Contact forces on a line: energy bounds for AABB and AAABB with masses 1 : 1

Particles on a continuous line, at zero total momentum, have H = Σpᵢ²/2mᵢ − Σgᵢⱼ δ(xᵢ − xⱼ), with ħ = 1, masses m_A = 1 and m_B = 1, and couplings g_AA = 0, g_AB = 3 and g_BB = 2. Like particles are bosons. Bound the bottom E of the spectrum of AABB and AAABB, and test its stability.

Bounds given as decimals are rounded outwards (lower ones down, upper ones up), and decimal values of ε down. Percentages come from the printed numbers.

Pairs. If the kinetic energy is shared out as Σaᵢⱼpᵢⱼ², with pᵢⱼ conjugate to xᵢ − xⱼ, each attractive pair contributes at least −g²/4a. With μ the reduced mass, the naive a = 1/[2μ(N − 1)], for N particles, drops the pairs' overall motion, and Hall and Post's a = (mᵢ + mⱼ)/(2μΣm) does not. Their optimized version also mixes spectators' momenta into each pᵢⱼ (particles are numbered alphabetically). Percentages are gaps to the best upper bound, relative to its size.
For AABB, the attractive pairs AB and BB get a = (1/3, 1/3) and E ≥ 4 × (−27/4) − 3 = −30 (109%), or a = (1/2, 1/2) and E ≥ 4 × (−9/2) − 2 = −20 (39%). With p₁₃ = (p₁ − p₃)/2 − (5/38)p₂ − (1/38)p₄ and p₃₄ = (p₃ − p₄)/2, the shares can be a = (0.6245, 0.4394), rounded down, and E ≥ −16.69 (16%).
For AAABB, the attractive pairs AB and BB get a = (1/4, 1/4) and E ≥ 6 × (−9) − 4 = −58 (164%), or a = (2/5, 2/5) and E ≥ 6 × (−45/8) − 5/2 = −145/4 (65%). With p₁₄ = (p₁ − p₄)/2 − (19/122)(p₂ + p₃) − (4/61)p₅ and p₄₅ = (p₄ − p₅)/2, the shares can be a = (0.58132, 0.34173), rounded down, and E ≥ −26.15 (19%).

Orderings. Cut space into the orderings of the particles, and split each contact's g into shares y and y′ for the two orderings that meet there. In one ordering, give the particles numbers u that step up by y from left to right. Completing the squares |∂ᵢΨ + 2mᵢuᵢΨ|², with Σmu shifted to 0, absorbs those shares and leaves the energy ε = −2[Σmu² − (Σmu)²/Σm], so E ≥ min ε. One choice is y = g/2. Another is Barta's, 2mᵢuᵢ = −∂ᵢ ln ψ for ψ = exp(−Σκᵢⱼ|xᵢ − xⱼ|) with κ = μg, and then ε is ψ's local energy. Mirror images are counted together.
For AABB, κ = 0 (AA), 3/2 (AB) and 1 (BB).
ordering | ε for y = g/2 | 2mu from ψ | its ε
AABB | −9 | −3, −3, 2, 4 | −19
ABAB | −45/2 | −3, −1, 0, 4 | −13
ABBA | −17 | −3, −1, 1, 3 | −10
BAAB | −9 | −4, 0, 0, 4 | −16
Halving is limited by ABAB, where u = (0, 3/2, 3, 9/2) and E ≥ −2[63/2 − 9²/4] = −45/2 (57%). Barta's choice is limited by AABB, and gives E ≥ −19 (32%).
For AAABB, κ = 0 (AA), 3/2 (AB) and 1 (BB).
ordering | ε for y = g/2 | 2mu from ψ | its ε
AAABB | −53/5 | −3, −3, −3, 7/2, 11/2 | −139/4
AABAB | −153/5 | −3, −3, 1/2, 0, 11/2 | −97/4
AABBA | −117/5 | −3, −3, 1/2, 5/2, 3 | −67/4
ABAAB | −117/5 | −3, −5/2, 0, 0, 11/2 | −91/4
ABABA | −45 | −3, −5/2, 0, 5/2, 3 | −61/4
BAAAB | −9 | −11/2, 0, 0, 0, 11/2 | −121/4
Halving is limited by ABABA, where u = (0, 3/2, 3, 9/2, 6) and E ≥ −2[135/2 − 15²/5] = −45 (105%). Barta's choice is limited by AAABB, and gives E ≥ −139/4 (58%).

Best shares. Maximizing min ε, with y + y′ ≥ g at each contact, is a convex problem, whose solution is rounded here. The last column compares its multipliers with the orderings' probabilities in the best one-term trial state, each rounded so that they add up to 1. For AABB:
ordering | y | ε | probability
AABB | 0, 2.094, 1 | −14.46 | 0.308 / 0.272
ABAB | 1.099, 0.906, 1.666 | −14.46 | 0.349 / 0.360
ABBA | 1.334, 1, 1.334 | −14.46 | 0.188 / 0.220
BAAB | 1.901, 0, 1.901 | −14.46 | 0.155 / 0.148
So E ≥ −14.46 (0.84%, 0.06 s).
For AAABB:
ordering | y | ε | probability
AAABB | 0, 0, 2.49, 1 | −22.46 | 0.168 / 0.131
AABAB | 0, 1.51, 0.51, 2 | −22.25 | 0.199 / 0.186
AABBA | 0, 1.77, 1, 1 | −22.42 | 0.238 / 0.271
ABAAB | 0.63, 1.49, 0, 2.21 | −22.42 | 0.197 / 0.199
ABABA | 0.79, 1.23, 1.23, 0.79 | −22.38 | 0.121 / 0.145
BAAAB | 2.37, 0, 0, 2.37 | −22.47 | 0.077 / 0.068
So E ≥ −22.47, and with six decimals in y, E ≥ −22.39 (1.8%, 0.03 s).

Upper bounds. The state exp(−Σ c × gap between neighbours) is continuous if each rate c depends only on the two groups that the gap separates, and an ordering then has weight Π1/c, as does its mirror image.
For AABB, ψ has c = 3 (A|ABB), 4 (B|AAB), 6 (AA|BB) and 4 (AB|AB), and the weighted mean of its ε gives E ≤ −184/13. Rates (3.2, 3.9, 5.7, 4.3) give −14.29, and a sum of six such terms gives −14.34 (2.2 s).
For AAABB, ψ has c = 3 (A|AABB), 11/2 (B|AAAB), 6 (AA|ABB), 11/2 (AB|AAB) and 9 (BB|AAA), and the weighted mean of its ε gives E ≤ −21.47. Rates (3.5, 5.1, 6.2, 5.8, 8.2) give −21.93, and a sum of six such terms gives −21.99 (1 s).

Result. The same method bounds the fragments, whose energies are the break-up thresholds. For AABB, −14.46 ≤ E ≤ −14.34. The thresholds obey E(ABB) ≥ −7.21, E(AAB) ≥ −4.83, E(AB) + E(AB) ≥ −4.50 and E(BB) + E(AA) ≥ −1.00, so AABB is stable by at least 7.1. For AAABB, −22.39 ≤ E ≤ −21.99. The thresholds obey E(AABB) ≥ −14.46, E(AAAB) ≥ −7.60, E(ABB) + E(AA) ≥ −7.21 and E(AAB) + E(AB) ≥ −7.08, and the rest are no lower than the last, so AAABB is stable by at least 7.5.